Which rows of the Q and G conditions a lower bound can do without

Example 1: cyanic acid, in 6-31G

Cyanic acid (CHNO, SMILES OC#N). Its nuclei are fixed at these points, in Å:
O 0.107 −1.095 0
C 0.009 0.178 0
N −0.024 1.319 0
H −0.746 −1.544 0
We keep 16 electrons in 26 localized RHF/6-31G orbitals, and freeze 6 core electrons. Filled in Hartree–Fock: 1 = sp(O), 2 = pz(O), 3 = σ(O–C), 4 = σ(O–H), 5 = σ(C–N), 6 = π(C–N), 7 = πz(C–N), 8 = sp(N). Empty: 9 = σ*(O–C), 10 = σ*(O–H), 11 = σ*(C–N), 12 = π*(C–N), 13 = πz*(C–N). Outer (empty, and beyond the valence shells): 14–17 = s, px, py, pz on O; 18–21 = s, px, py, pz on C; 22–25 = s, px, py, pz on N; 26 = s on H.

H is the Hamiltonian in these orbitals, defined by its integrals rounded to doubles, and E₀ is its lowest singlet energy, in this finite basis and not the continuum. Energies are in millihartree, measured from the Hartree–Fock energy, rounded to −167.63332 hartree. Hartree–Fock means the solution that our iterations reach, which need not be the lowest. Bounds are proved, rounding errors included, and other numbers are only computed. The bounds are rounded outwards, and the windows between them come from the printed numbers, as do percentages. A solve can stop short of its optimum, usually by under 0.1 millihartree, so two solves of the same program can differ slightly.

A lower bound L comes from a semidefinite program that writes H − L as a sum of squares, plus terms that vanish at this electron number and spin. The P, Q and G conditions supply the squares O†O in which O is a sum of terms a_p a_q (P), of terms a†_p a†_q (Q), or of terms a†_p a_q and a constant (G). The dual program minimizes the energy over one- and two-electron density matrices that give the vanishing terms a zero mean and no allowed square a negative one. No real state need have these relaxed density matrices. A square's mean is a quadratic form in its coefficients, so each condition says that this form's matrix has no negative eigenvalue. To write it, we normal-order the terms with respect to Hartree–Fock, and count distinct products of spin-orbital operators as orthonormal.

An upper bound comes from a trial state, for which we try two or more choices of orbitals and starting point, suggested by a rough solve of a larger program that also has squares of cubic operators, and keep the most promising. Apart from the bound, we compute the state's second-order perturbation correction, from a random sample of its terms if there are too many to sum.

A selected-CI trial state of about 500,000 determinants in localized orbitals gives E₀ ≤ −331.4, and second-order perturbation theory would lower its energy by 3.7. P, Q and G give E₀ ≥ −416.8, so the window between the bounds is 85.4 wide.

Each of P, Q and G splits into blocks by the spin of O, with a row for each of its orthonormal two-operator terms. The table describes an optimal certificate. A block's weight is the sum of its squared coefficients, its rank counts the orthogonal squares that weigh over 1 millihartree, and its slack is the mean of its squares in the trial state. A spin multiplet of squares counts once in the rank, and in full in the weight.
block | rows | rank | weight | slack
singlet P | 351 | 162 | 13000 | 7.2
triplet P | 325 | 118 | 27000 | 8.3
singlet Q | 351 | 25 | 2300 | 5.9
triplet Q | 325 | 6 | 1100 | 2.9
singlet G | 676 | 156 | 34000 | 46.4
triplet G | 676 | 89 | 14000 | 14.6

We now remove rows from Q and G, to make the program smaller. We sort the orbitals into classes: π = 6, 7 (filled π); Π = 12, 13 (empty π); f = 1–5, 8 (other filled); e = 9–11 (other empty valence); o = 14–26 (outer). The rows π†o of G are the terms a†_p a_q with p in π and q in o, the rows π†o† of Q are the terms a†_p a†_q, and ∗ is any orbital. Each round tries several removals, solves each roughly to find its loss, and keeps the one that loses least per row. We then solve that one accurately, so its bound can differ a little from what the loss suggests. Before solving, we find the rows' weight in the present certificate, and their deletion cost: the mean that the squares would have at the relaxed density matrices, where they now vanish, if we just deleted those terms.

A round's candidates are all such sets of rows, each within one block, that hold over 3.5% of the rows left in Q and G, counting as one any that would remove the same pairs of orbitals from the same block. With P, Q and G alone, we pass over any candidate that has 30% or more of the weight that Q and G began with. If we have more than eight to choose from, we try the four with the lowest value of (deletion cost + 0.01 × weight + 0.3)/rows^1.5, and four others at random. We leave out of the tables any whose solve doesn't converge. We stop after 11 rounds, or sooner if our losses reach half the window of P, Q and G, or if a round has fewer than four removals to compare.

Round 1, with 2028 rows of Q and G. We try 8 of the 32 candidates.
removal | rows | weight | deletion cost
(a) f†o† from singlet Q | 78 | 20 | 0.30
(b) e†∗† from singlet Q | 75 | 58 | 12.4
(c) f†∗† from triplet Q | 135 | 1000 | 1.4
(d) o†o† from triplet Q | 78 | 0.0 | 0.02
(e) o†∗† from triplet Q | 247 | 83 | 1.1
(f) ∗†∗† from triplet Q | 325 | 1100 | 0.00
(g) ∗†e from singlet G | 78 | 5800 | 82.7
(h) ∗†f from triplet G | 156 | 1400 | 33.3
Losses (here and below, from the unrounded bounds), smallest first: (d) 0.01, (a) 0.51, (e) 0.88, (c) 1.8, (f) 1.8, (b) 9.3, (h) 33.0, (g) 1050.
We remove (d), which leaves E₀ ≥ −416.8, a window of 85.4.

Round 2, with 1950 rows of Q and G. We try 8 of the 31 candidates.
removal | rows | weight | deletion cost
(a) f†o† from singlet Q | 78 | 20 | 0.30
(b) o†o† from singlet Q | 91 | 5.9 | 5.9
(c) o†∗† from singlet Q | 260 | 32 | 10.1
(d) ∗†∗† from singlet Q | 351 | 2300 | 0.00
(e) o†∗† from triplet Q | 169 | 82 | 1.0
(f) ∗†∗† from triplet Q | 247 | 1100 | 0.00
(g) ∗†e from singlet G | 78 | 5800 | 82.6
(h) o†f from triplet G | 78 | 10 | 10.1
Losses, smallest first: (a) 0.52, (e) 0.87, (f) 1.8, (b) 6.0, (h) 7.8, (c) 8.6, (d) 19.4, (g) 1050.
We remove (e), which leaves E₀ ≥ −417.7, a window of 86.3.

Round 3, with 1781 rows of Q and G. We try 8 of the 27 candidates.
removal | rows | weight | deletion cost
(a) f†o† from singlet Q | 78 | 19 | 0.30
(b) o†∗† from singlet Q | 260 | 32 | 10.2
(c) ∗†∗† from singlet Q | 351 | 2400 | 0.00
(d) f†o from singlet G | 78 | 12000 | 57.9
(e) o†o from singlet G | 169 | 3700 | 20.3
(f) o†f from triplet G | 78 | 10 | 10.0
(g) o†∗ from triplet G | 338 | 1700 | 15.5
(h) ∗†o from triplet G | 338 | 9800 | 18.2
Losses, smallest first: (a) 0.50, (f) 7.7, (b) 8.6, (c) 19.5, (g) 22.9, (h) 32.5, (d) 488, (e) 1840.
We remove (a), which leaves E₀ ≥ −418.2, a window of 86.8.

Round 4, with 1703 rows of Q and G. We try 8 of the 26 candidates.
removal | rows | weight | deletion cost
(a) e†∗† from singlet Q | 75 | 45 | 12.7
(b) o†o† from singlet Q | 91 | 5.8 | 5.7
(c) o†∗† from singlet Q | 182 | 12 | 9.6
(d) ∗†∗† from singlet Q | 273 | 2200 | 0.00
(e) o†∗ from singlet G | 338 | 4100 | 129
(f) ∗†f from singlet G | 156 | 3700 | 251
(g) f†∗ from triplet G | 156 | 8200 | 33.3
(h) o†∗ from triplet G | 338 | 1700 | 15.7
Losses, smallest first: (b) 5.9, (c) 8.1, (a) 9.3, (d) 19.0, (h) 23.5, (g) 43.1, (e) 2800, (f) 5420.
We remove (c), which leaves E₀ ≥ −426.3, a window of 94.9.

Round 5, with 1521 rows of Q and G. We try 8 of the 24 candidates.
removal | rows | weight | deletion cost
(a) ∗†∗† from singlet Q | 91 | 840 | 0.00
(b) ∗†∗† from triplet Q | 78 | 540 | 0.00
(c) e†∗ from singlet G | 78 | 3500 | 121
(d) ∗†f from singlet G | 156 | 4100 | 263
(e) f†o from triplet G | 78 | 6100 | 13.6
(f) o†o from triplet G | 169 | 1700 | 2.6
(g) o†∗ from triplet G | 338 | 1900 | 20.0
(h) ∗†o from triplet G | 338 | 11000 | 23.0
Losses, smallest first: (b) 0.91, (f) 4.8, (a) 10.8, (e) 13.8, (g) 33.5, (h) 45.7, (c) 1050, (d) 5730.
We remove (b), which leaves E₀ ≥ −427.3, a window of 95.9.

Round 6, with 1443 rows of Q and G. We try 8 of the 30 candidates.
removal | rows | weight | deletion cost
(a) ∗†∗† from singlet Q | 91 | 890 | 0.00
(b) π†∗ from singlet G | 52 | 4800 | 108
(c) e†∗ from singlet G | 78 | 3700 | 124
(d) ∗†f from singlet G | 156 | 4300 | 266
(e) o†f from triplet G | 78 | 14 | 13.5
(f) o†o from triplet G | 169 | 1800 | 2.6
(g) o†∗ from triplet G | 338 | 2000 | 20.0
(h) ∗†Π from triplet G | 52 | 770 | 13.2
Losses, smallest first: (f) 5.1, (e) 10.5, (a) 11.7, (h) 12.1, (g) 33.5, (b) 637, (c) 1720, (d) 6620.
We remove (f), which leaves E₀ ≥ −432.4, a window of 101.0.

Round 7, with 1274 rows of Q and G. We try 8 of the 29 candidates.
removal | rows | weight | deletion cost
(a) ∗†∗† from singlet Q | 91 | 810 | 0.00
(b) Π†∗ from singlet G | 52 | 2200 | 159
(c) o†o from singlet G | 169 | 3500 | 20.8
(d) ∗†f from singlet G | 156 | 4300 | 265
(e) ∗†e from singlet G | 78 | 5800 | 90.7
(f) o†f from triplet G | 78 | 17 | 17.0
(g) o†∗ from triplet G | 169 | 120 | 22.0
(h) ∗†f from triplet G | 156 | 1400 | 48.9
Losses, smallest first: (a) 11.0, (f) 21.3, (g) 28.4, (h) 58.0, (b) 708, (e) 1750, (c) 2970, (d) 6670.
We remove (a), which leaves E₀ ≥ −443.3, a window of 111.9.

Round 8, with 1183 rows of Q and G. We try 8 of the 27 candidates.
removal | rows | weight | deletion cost
(a) o†f from singlet G | 78 | 78 | 77.2
(b) o†o from singlet G | 169 | 3300 | 20.9
(c) o†∗ from singlet G | 338 | 3700 | 129
(d) π†∗ from triplet G | 52 | 2200 | 14.1
(e) Π†∗ from triplet G | 52 | 1100 | 22.9
(f) o†f from triplet G | 78 | 18 | 17.5
(g) o†∗ from triplet G | 169 | 130 | 23.1
(h) ∗†f from triplet G | 156 | 1300 | 55.0
Losses, smallest first: (d) 19.6, (f) 22.6, (g) 30.1, (e) 30.3, (h) 68.3, (a) 344, (b) 2960, (c) 4520.
We remove (g), which leaves E₀ ≥ −473.4, a window of 142.0.

In all, removing 50% of the rows of Q and G has taken the window from 85.4 to 142.0.

Example 2: 1-azabutadiene with its C1–C2 bond stretched to 1.55 Å, in 6-31G

The definitions and methods carry over from above, with every symbol now referring to this example.

1-azabutadiene (C₃H₅N, SMILES C=CC=N, with its heavy atoms numbered from the left), with its C1–C2 bond stretched from 1.33 to 1.55 Å. Its nuclei are fixed at these points, in Å:
C1 0.174 −1.937 0
C2 −0.442 −0.514 0
C3 0.366 0.699 0
N −0.039 1.892 0
H5 −0.434 −2.826 0
H6 1.242 −2.085 0
H7 −1.517 −0.374 0
H8 1.444 0.556 0
H9 −1.055 1.995 0
We keep 22 electrons in 42 localized RHF/6-31G orbitals, and freeze 8 core electrons. Filled in Hartree–Fock: 1 = σ(C1–C2), 2 = πz(C1–C2), 3 = σ(C1–H5), 4 = σ(C1–H6), 5 = σ(C2–C3), 6 = σ(C2–H7), 7 = σ(C3–N), 8 = πz(C3–N), 9 = σ(C3–H8), 10 = sp(N), 11 = σ(N–H9). Empty: 12 = σ*(C1–C2), 13 = πz*(C1–C2), 14 = σ*(C1–H5), 15 = σ*(C1–H6), 16 = σ*(C2–C3), 17 = σ*(C2–H7), 18 = σ*(C3–N), 19 = πz*(C3–N), 20 = σ*(C3–H8), 21 = σ*(N–H9). Outer (empty, and beyond the valence shells): 22–25 = s, px, py, pz on C1; 26–29 = s, px, py, pz on C2; 30–33 = s, px, py, pz on C3; 34–37 = s, px, py, pz on N; 38 = s on H5; 39 = s on H6; 40 = s on H7; 41 = s on H8; 42 = s on H9.

Energies are in millihartree, measured from the Hartree–Fock energy, rounded to −170.79905 hartree.

A selected-CI trial state of about 1 million determinants in localized orbitals gives E₀ ≤ −428.6, and second-order perturbation theory would lower its energy by 13.5. P, Q and G give E₀ ≥ −588.7, so the window between the bounds is 160.1 wide.

The table describes an optimal certificate.
block | rows | rank | weight | slack
singlet P | 903 | 469 | 25000 | 15.3
triplet P | 861 | 353 | 45000 | 14.8
singlet Q | 903 | 35 | 2400 | 10.4
triplet Q | 861 | 3 | 140 | 0.5
singlet G | 1764 | 338 | 49000 | 91.3
triplet G | 1764 | 189 | 23000 | 27.8

We now remove rows from Q and G, to make the program smaller. We sort the orbitals into classes: n = 10 (filled, on one atom); f = 1–9, 11 (other filled); e = 12–21 (empty valence); o = 22–42 (outer). The rows n†o of G are the terms a†_p a_q with p in n and q in o, the rows n†o† of Q are the terms a†_p a†_q, and ∗ is any orbital.

Round 1, with 5292 rows of Q and G. We try 8 of the 38 candidates.
removal | rows | weight | deletion cost
(a) e†o† from triplet Q | 210 | 0.0 | 0.02
(b) o†o† from triplet Q | 210 | 0.0 | 0.00
(c) o†∗† from triplet Q | 651 | 1.7 | 0.04
(d) ∗†∗† from triplet Q | 861 | 140 | 0.00
(e) f†o from singlet G | 210 | 17000 | 53.0
(f) o†e from singlet G | 210 | 360 | 11.3
(g) ∗†f from singlet G | 420 | 5900 | 516
(h) e†o from triplet G | 210 | 3300 | 6.9
Losses (here and below, from the unrounded bounds), smallest first: (b) 0.00, (a) 0.01, (c) 0.04, (d) 0.10, (h) 7.0, (f) 63.5, (e) 491, (g) 10800.
We remove (b), which leaves E₀ ≥ −588.7, a window of 160.1.

Round 2, with 5082 rows of Q and G. We try 8 of the 37 candidates.
removal | rows | weight | deletion cost
(a) f†o† from triplet Q | 210 | 1.6 | 0.03
(b) e†o† from triplet Q | 210 | 0.0 | 0.02
(c) e†∗† from triplet Q | 365 | 130 | 0.04
(d) o†∗† from triplet Q | 441 | 1.6 | 0.04
(e) ∗†∗† from triplet Q | 651 | 130 | 0.00
(f) e†o from singlet G | 210 | 4900 | 12.8
(g) o†f from singlet G | 210 | 75 | 71.7
(h) e†∗ from triplet G | 420 | 4200 | 66.7
Losses, smallest first: (b) 0.03, (a) 0.04, (d) 0.06, (c) 0.12, (e) 0.12, (h) 64.6, (f) 81.0, (g) 293.
We remove (d), which leaves E₀ ≥ −588.7, a window of 160.1.

Round 3, with 4641 rows of Q and G. We try 8 of the 32 candidates.
removal | rows | weight | deletion cost
(a) f†o† from singlet Q | 210 | 9.9 | 0.33
(b) o†∗† from singlet Q | 672 | 23 | 9.3
(c) ∗†∗† from singlet Q | 903 | 2400 | 0.00
(d) ∗†∗† from triplet Q | 210 | 100 | 0.00
(e) f†o from singlet G | 210 | 17000 | 53.1
(f) o†f from singlet G | 210 | 75 | 71.7
(g) o†o from singlet G | 441 | 4800 | 22.9
(h) f†o from triplet G | 210 | 10000 | 14.2
Losses, smallest first: (d) 0.05, (a) 0.68, (b) 8.9, (h) 11.9, (c) 23.2, (f) 293, (e) 492, (g) 5160.
We remove (d), which leaves E₀ ≥ −588.8, a window of 160.2.

Round 4, with 4431 rows of Q and G. We try 8 of the 31 candidates.
removal | rows | weight | deletion cost
(a) f†o† from singlet Q | 210 | 10 | 0.33
(b) e†o† from singlet Q | 210 | 3.7 | 3.5
(c) o†o† from singlet Q | 231 | 5.4 | 5.3
(d) o†∗† from singlet Q | 672 | 23 | 9.4
(e) ∗†∗† from singlet Q | 903 | 2500 | 0.00
(f) e†∗ from singlet G | 420 | 9300 | 444
(g) o†f from singlet G | 210 | 74 | 71.4
(h) ∗†o from triplet G | 882 | 16000 | 24.7
Losses, smallest first: (a) 0.68, (b) 4.5, (c) 5.5, (d) 8.9, (e) 23.6, (h) 49.9, (g) 293, (f) 11600.
We remove (a), which leaves E₀ ≥ −589.5, a window of 160.9.

Round 5, with 4221 rows of Q and G. We try 8 of the 30 candidates.
removal | rows | weight | deletion cost
(a) e†o† from singlet Q | 210 | 3.4 | 3.3
(b) o†o† from singlet Q | 231 | 5.2 | 5.2
(c) o†∗† from singlet Q | 462 | 13 | 8.6
(d) ∗†∗† from singlet Q | 693 | 2300 | 0.00
(e) f†o from singlet G | 210 | 17000 | 53.4
(f) o†∗ from singlet G | 882 | 5300 | 123
(g) f†o from triplet G | 210 | 10000 | 14.4
(h) o†e from triplet G | 210 | 170 | 3.3
Losses, smallest first: (h) 2.9, (a) 4.3, (b) 5.3, (c) 8.2, (g) 12.3, (d) 22.9, (e) 494, (f) 6030.
We remove (h), which leaves E₀ ≥ −592.4, a window of 163.8.

Round 6, with 4011 rows of Q and G. We try 8 of the 29 candidates.
removal | rows | weight | deletion cost
(a) e†o† from singlet Q | 210 | 3.6 | 3.5
(b) e†∗† from singlet Q | 375 | 130 | 38.6
(c) o†o† from singlet Q | 231 | 5.6 | 5.6
(d) o†∗† from singlet Q | 462 | 13 | 9.3
(e) ∗†∗† from singlet Q | 693 | 2400 | 0.00
(f) e†∗ from singlet G | 420 | 9500 | 446
(g) e†∗ from triplet G | 420 | 2900 | 67.3
(h) ∗†o from triplet G | 882 | 15000 | 23.5
Losses, smallest first: (a) 4.6, (c) 5.8, (d) 8.9, (b) 21.0, (e) 23.5, (h) 51.1, (g) 67.1, (f) 11800.
We remove (d), which leaves E₀ ≥ −601.3, a window of 172.7.

Round 7, with 3549 rows of Q and G. We try 8 of the 26 candidates.
removal | rows | weight | deletion cost
(a) ∗†∗† from singlet Q | 231 | 1100 | 0.00
(b) e†∗ from singlet G | 420 | 10000 | 457
(c) o†f from singlet G | 210 | 80 | 76.4
(d) o†o from singlet G | 441 | 5100 | 25.7
(e) ∗†f from singlet G | 420 | 6400 | 536
(f) o†f from triplet G | 210 | 16 | 15.4
(g) o†o from triplet G | 441 | 2100 | 2.5
(h) o†∗ from triplet G | 672 | 2200 | 20.6
Losses, smallest first: (g) 5.6, (f) 10.9, (a) 14.7, (h) 33.5, (c) 307, (d) 5800, (b) 12200, (e) 12400.
We remove (g), which leaves E₀ ≥ −606.9, a window of 178.3.

Round 8, with 3108 rows of Q and G. We try 8 of the 25 candidates.
removal | rows | weight | deletion cost
(a) f†∗† from singlet Q | 165 | 870 | 17.9
(b) ∗†∗† from singlet Q | 231 | 1100 | 0.00
(c) e†o from singlet G | 210 | 4600 | 14.8
(d) o†e from singlet G | 210 | 400 | 12.9
(e) f†∗ from triplet G | 420 | 20000 | 95.2
(f) o†f from triplet G | 210 | 20 | 19.0
(g) o†∗ from triplet G | 231 | 23 | 22.4
(h) ∗†e from triplet G | 210 | 5200 | 70.4
Losses, smallest first: (a) 10.9, (b) 14.7, (f) 24.0, (g) 27.9, (d) 68.9, (h) 80.5, (c) 89.2, (e) 115.
We remove (b), which leaves E₀ ≥ −621.6, a window of 193.0.

Round 9, with 2877 rows of Q and G. We try 8 of the 22 candidates.
removal | rows | weight | deletion cost
(a) e†o from singlet G | 210 | 5200 | 16.2
(b) o†e from singlet G | 210 | 380 | 13.7
(c) o†o from singlet G | 441 | 4500 | 23.4
(d) o†∗ from singlet G | 882 | 4900 | 130
(e) ∗†f from singlet G | 420 | 6800 | 553
(f) o†f from triplet G | 210 | 20 | 18.8
(g) o†∗ from triplet G | 231 | 23 | 22.2
(h) ∗†f from triplet G | 420 | 2000 | 103
Losses, smallest first: (f) 24.0, (g) 28.2, (b) 69.7, (a) 97.4, (h) 115, (c) 6890, (d) 8750, (e) 14700.
We remove (f), which leaves E₀ ≥ −645.6, a window of 217.0.

Round 10, with 2667 rows of Q and G. We try 8 of the 28 candidates.
removal | rows | weight | deletion cost
(a) f†e from singlet G | 100 | 9700 | 277
(b) o†e from singlet G | 210 | 470 | 14.8
(c) o†o from singlet G | 441 | 3900 | 19.1
(d) o†∗ from singlet G | 882 | 4500 | 147
(e) ∗†e from singlet G | 420 | 15000 | 436
(f) f†∗ from triplet G | 420 | 14000 | 81.3
(g) e†o from triplet G | 210 | 2200 | 6.0
(h) ∗†∗ from triplet G | 903 | 19000 | 0.00
Losses, smallest first: (g) 9.7, (b) 66.7, (f) 110, (h) 149, (a) 2500, (c) 7930, (d) 11000, (e) 12900.
We remove (g), which leaves E₀ ≥ −655.3, a window of 226.7.

Round 11, with 2457 rows of Q and G. We try 8 of the 27 candidates.
removal | rows | weight | deletion cost
(a) f†o from singlet G | 210 | 17000 | 76.5
(b) e†o from singlet G | 210 | 5500 | 18.6
(c) e†∗ from singlet G | 420 | 10000 | 496
(d) o†e from singlet G | 210 | 440 | 14.7
(e) o†o from singlet G | 441 | 3800 | 19.6
(f) o†∗ from singlet G | 882 | 4400 | 148
(g) f†f from triplet G | 100 | 1900 | 10.3
(h) ∗†∗ from triplet G | 693 | 17000 | 0.00
Losses, smallest first: (g) 35.5, (d) 66.8, (b) 102, (h) 139, (a) 617, (e) 8150, (f) 11100, (c) 13600.
We remove (h), which leaves E₀ ≥ −794.5, a window of 365.9.

In all, removing 67% of the rows of Q and G has taken the window from 160.1 to 365.9.